Ground-state bootstrap of a loop of three Josephson junctions

Superconducting islands 1 and 2 and the ground, 0, are joined by the junctions 1–0 (two pairs at a time), 1–2 (area 2, flux phase π/2) and 2–0 (two pairs at a time). A junction of the default area, 1, has capacitance C and Josephson energy 6, in units of e²/2C. A further capacitance 2C joins 1–2. H = 4nᵀc⁻¹n + V, where c is the capacitance matrix in units of C, nⱼ = −i ∂/∂φⱼ counts Cooper pairs, with no cut-off, and
  V = −6 cos 2φ₁ + 12 sin(φ₁ − φ₂) − 6 cos 2φ₂.
Bound the ground energy E₀ on both sides.

Bounds, including derived ones, are rounded outwards (lower ones down, upper ones up). Gaps and growth factors come from the printed numbers.

Here c = [5, −4; −4, 5], so the charging energy is (20n₁² + 32n₁n₂ + 20n₂²)/9. The ground state is invariant under (φ₁, φ₂) → (−φ₁, −φ₂ + π), (φ₁, φ₂) → (φ₁ + π, φ₂ + π) and (φ₁, φ₂) → (φ₂, φ₁ + π). For an angle θ, write i[H, θ] = 2κm with [θ, m] = i, and V′ = i[m, V]. The stationarity of m sin tθ is the recursion 2κt⟨m cos tθ m⟩ = ⟨V′ sin tθ⟩ − ½κt³⟨cos tθ⟩. For instance, at t = 1:
  θ = 2φ₁: κ = 80/9, m = 0.5n₁ + 0.4n₂, V′ = 6 sin 2φ₁ + 1.2 cos(φ₁ − φ₂) + 4.8 sin 2φ₂
    ⟨m cos θ m⟩ = (135 − 200⟨cos 2φ₁⟩ + 27⟨sin(φ₁ + φ₂)⟩ − 135⟨cos 4φ₁⟩ + 27⟨sin(3φ₁ − φ₂)⟩ − 108⟨cos(2φ₁ + 2φ₂)⟩ + 108⟨cos(2φ₁ − 2φ₂)⟩)/800
  θ = φ₁ − φ₂: κ = 8/9, m = 0.5n₁ − 0.5n₂, V′ = 6 sin 2φ₁ + 12 cos(φ₁ − φ₂) − 6 sin 2φ₂
    ⟨m cos θ m⟩ = (54⟨cos(φ₁ + φ₂)⟩ − 4⟨cos(φ₁ − φ₂)⟩ − 27⟨cos(3φ₁ − φ₂)⟩ + 54⟨sin(2φ₁ − 2φ₂)⟩ − 27⟨cos(φ₁ − 3φ₂)⟩)/16

For a real periodic F, H is the local energy ε = (H exp F)/exp F plus a positive form in the operators ∂ⱼ − ∂ⱼF. Take
  F = 0.4 cos 2φ₁ − 1.5 sin(φ₁ − φ₂) + 0.4 cos 2φ₂
  ∂₁F = −0.8 sin 2φ₁ − 1.5 cos(φ₁ − φ₂)
  ∂₂F = 1.5 cos(φ₁ − φ₂) − 0.8 sin 2φ₂
  ε = (−545 − 550 cos 2φ₁ + 2400 sin(φ₁ − φ₂) − 550 cos 2φ₂ + 160 cos 4φ₁ − 120 sin(3φ₁ − φ₂) + 256 cos(2φ₁ + 2φ₂) − 481 cos(2φ₁ − 2φ₂) − 120 sin(φ₁ − 3φ₂) + 160 cos 4φ₂)/225
A sum of squares proves ε ≥ −11.76, so E₀ ≥ −11.76. With more harmonics,
  F = 0.47 cos 2φ₁ − 2.47 sin(φ₁ − φ₂) + 0.47 cos 2φ₂ − 0.02 cos 4φ₁ − 0.03 cos(2φ₁ + 2φ₂) + 0.2 cos(2φ₁ − 2φ₂) − 0.02 cos 4φ₂
  ε = (−107433 − 35924 cos 2φ₁ + 200840 sin(φ₁ − φ₂) − 35924 cos 2φ₂ + 6090 cos 4φ₁ + 1976 sin(3φ₁ + φ₂) − 23218 sin(3φ₁ − φ₂) + 14384 cos(2φ₁ + 2φ₂) − 81217 cos(2φ₁ − 2φ₂) − 1976 sin(φ₁ + 3φ₂) − 23218 sin(φ₁ − 3φ₂) + 6090 cos 4φ₂ − 3760 cos 6φ₁ + 1976 sin(5φ₁ − φ₂) − 8084 cos(4φ₁ + 2φ₂) + 6768 cos(4φ₁ − 2φ₂) − 19760 sin(3φ₁ − 3φ₂) − 8084 cos(2φ₁ + 4φ₂) + 6768 cos(2φ₁ − 4φ₂) + 1976 sin(φ₁ − 5φ₂) − 3760 cos 6φ₂ + 160 cos 8φ₁ + 432 cos(6φ₁ + 2φ₂) − 320 cos(6φ₁ − 2φ₂) + 580 cos(4φ₁ + 4φ₂) + 1344 cos(4φ₁ − 4φ₂) + 432 cos(2φ₁ + 6φ₂) − 320 cos(2φ₁ − 6φ₂) + 160 cos 8φ₂)/22500
Now ε ≥ −11.15, so E₀ ≥ −11.15.

At level L, an operator O combines products of up to L of V's exponentials, and of up to L − 1 with one nⱼ. Every state has ⟨O†O⟩ ≥ 0, and the ground state is stationary and has ⟨O†[H, O]⟩ ≥ 0 too. The least and greatest ⟨H⟩ that they allow bound E₀, by exactly checked semidefinite duals. The gap is from the lower bound to the best trial energy, relative to the zero-point energy, E₀ − min V ≈ 6.13.

L | operators | lower, from ⟨O†O⟩ alone | lower | upper | gap | seconds
1 | 9 | −11.89 | −11.22 | none | 0.062 | 0.1
2 | 35 | −10.859 | −10.8409 | −8.49 | 4.1×10⁻⁴ | 0.3
3 | 85 | −10.83894 | −10.838405 | −9.39 | 3.8×10⁻⁶ | 2

Trial states give E₀ ≤ −7.56 (a product state) and E₀ ≤ −10.838382 (all |nⱼ| ≤ 15). The bootstrap's upper bound can't pass about −10.47, the ground energy with n shifted by (0, 0.5), whose commutators are the same. With constraints left out at level 2:

restriction | lower | distance from the best trial energy grows by
no exponential multiplies an nⱼ | −10.879 | ×16
only multiples of one term's angle | −10.856 | ×7.0
⟨O†[H, O]⟩ ≥ 0 only at level 1, stationarity kept | −10.857 | ×7.4
no product of two exponentials | −10.885 | ×19
no new operator uses 2φ₁ or 2φ₂ | −11.01 | ×68

The constraints bound other means too. The last two columns are uncertified.

mean of | certified at level 2, with ⟨H⟩ ≤ the trial energy | an optimum of ⟨O†O⟩ ≥ 0 at level 1 | product state
cos 2φ₁ | [0.2006, 0.2095] | 0.35 | 0.36
sin(φ₁ − φ₂) | [−0.8391, −0.8352] | −0.79 | −0.60
n₁² | [1.106, 1.119] | 1.05 | 0.90
n₁n₂ | [−0.9255, −0.9174] | −0.80 | 0 within 10⁻⁴

O = −0.1 sin 2φ₁ + cos(φ₁ − φ₂) + 0.1 sin 2φ₂ has zero mean, ⟨O[H, O]⟩ ≤ 0.731 and ⟨O²⟩ ≥ 0.326, so E₁ − E₀ ≤ 2.243 (diagonalization gives 1.290). The harmonic approximation min V + ½Σω, with min V ≈ −16.971 and ω ≈ 5.49, 11.65, gives −8.401, which is provably too high.